Weighted Anderson clusters for the spin-1 Heisenberg chain with bond pattern J, J, J′, J′

Each cell n ∈ ℤ has spins aₙ, bₙ, cₙ and dₙ of length 1 (ħ = 1), and

H = Σₙ [aₙ·bₙ + bₙ·cₙ + 0.5 (cₙ·dₙ + dₙ·aₙ₊₁)].

Bound the ground-state energy per cell, e, by sharing each coupling among its copies in a finite cluster, equally and then optimally.

Gaps and percentage ranges come from the printed, rounded bounds, and the ranges are rounded outwards (lower ends down, upper ends up).

If the translates of K add up to H, then e is at least K's lowest level. All bounds are verified and rounded outwards. On the consecutive sites c₁, d₁, a₂, b₂, c₂, d₂ (written c₁…d₂), equal shares give

K = a₂·b₂ + b₂·c₂ + (1/4) (c₁·d₁ + c₂·d₂) + (1/2) d₁·a₂.

The lowest sectors of K begin at −4.3284 for total spin 0 (15 multiplets), −4.254 for 1 (36), −3.961 for 2 (40) and −3.335 for 3 (29). So e ≥ −4.329.

The lowest multiplet has ⟨c₁·d₁⟩ = −1.54 and ⟨c₂·d₂⟩ = −1.39. To first order, moving part of a positive coupling to a copy with a higher mean raises the level. Optimizing and rounding gives

K = a₂·b₂ + b₂·c₂ + 0.5 c₂·d₂ + 0.5 d₁·a₂.

The lowest sectors of K begin at −4.310 for total spin 0, −4.310 for 1, −4.310 for 2 and −3.535 for 3. So e ≥ −4.310. These shares leave c₁ out altogether.

Matrix-product states of bond dimension χ give e ≤ −4.066 (χ = 2), −4.149 (χ = 4), −4.231 (χ = 8), −4.232 (χ = 16) and −4.233 (χ = 32 to 48). For 8 of the 16 clusters tried, picked by their results, the table has the lower bound with equal shares, that level's total spin, and the bound with optimized shares. A gap is the distance to −4.233 as a fraction of |e| ≈ 4.233.

cluster | spins | states | equal shares | total spin | gap | optimized | gap | time
a₁…a₂ | 5 | 243 | −4.387 | 1 | 3.6% | −4.387 | 3.6% | 0.01 s
b₁…b₂ | 5 | 243 | −4.614 | 1 | 9.0% | −4.614 | 9.0% | 0.01 s
c₁…c₂ | 5 | 243 | −4.387 | 1 | 3.6% | −4.387 | 3.6% | 0.01 s
d₁…d₂ | 5 | 243 | −4.310 | 1 | 1.8% | −4.310 | 1.8% | 0.01 s
c₁…d₂ | 6 | 729 | −4.329 | 0 | 2.3% | −4.310 | 1.8% | 0.02 s
c₁…a₃ | 7 | 2187 | −4.349 | 1 | 2.7% | −4.278 | 1.1% | 0.04 s
a₁…d₂ | 8 | 6561 | −4.320 | 0 | 2.1% | −4.278 | 1.1% | 0.2 s
d₁…d₃ | 9 | 19683 | −4.271 | 1 | 0.90% | −4.252 | 0.45% | 0.6 s

So −4.252 ≤ e ≤ −4.233. The lower bound comes from the row d₁…d₃, whose shares are listed below. The cluster b₁…b₂, which cuts a₁·b₁ on the left and b₂·c₂ on the right, leaves an optimized gap of 0.381, which is 4.9 times the 0.077 of d₁…d₂, which cuts c₁·d₁ on the left and d₂·a₃ on the right.

On d₁…d₃, the rounded shares below, listed from left to right, prove e ≥ −4.252. At the optimum, some state of the lowest level gives all copies of a term one mean. The means are uncertified.

term | copies' means at equal shares | new shares | common mean at the optimum | trial state
aₙ·bₙ | −1.42, −1.47 | 0.44, 0.56 | −1.451 | −1.450
bₙ·cₙ | −1.47, −1.42 | 0.56, 0.44 | −1.451 | −1.450
cₙ·dₙ | −1.30, −1.47 | 0.38, 0.12 | −1.350 | −1.333
dₙ·aₙ₊₁ | −1.47, −1.30 | 0.12, 0.38 | −1.350 | −1.333

The classical energy is −3, so fluctuations deepen it by 41.1 to 41.8%. Linear spin-wave theory gives −4.1306, above [−4.252, −4.233].

With coupling J on cₙ·dₙ and dₙ·aₙ₊₁, the cluster c₁…d₂ has these rounded best shares. The upper bounds use χ ≤ 16.

J | equal-share bound | shares of cₙ·dₙ | e ≥ | e ≤
0.25 | −3.644 | 0, 0.25 | −3.619 | −3.58399
0.75 | −5.039 | 0.25, 0.5 | −5.034 | −4.911
1 | −5.765 | 0.5, 0.5 | −5.765 | −5.605
1.5 | −7.256 | 1, 0.5 | −7.240 | −7.024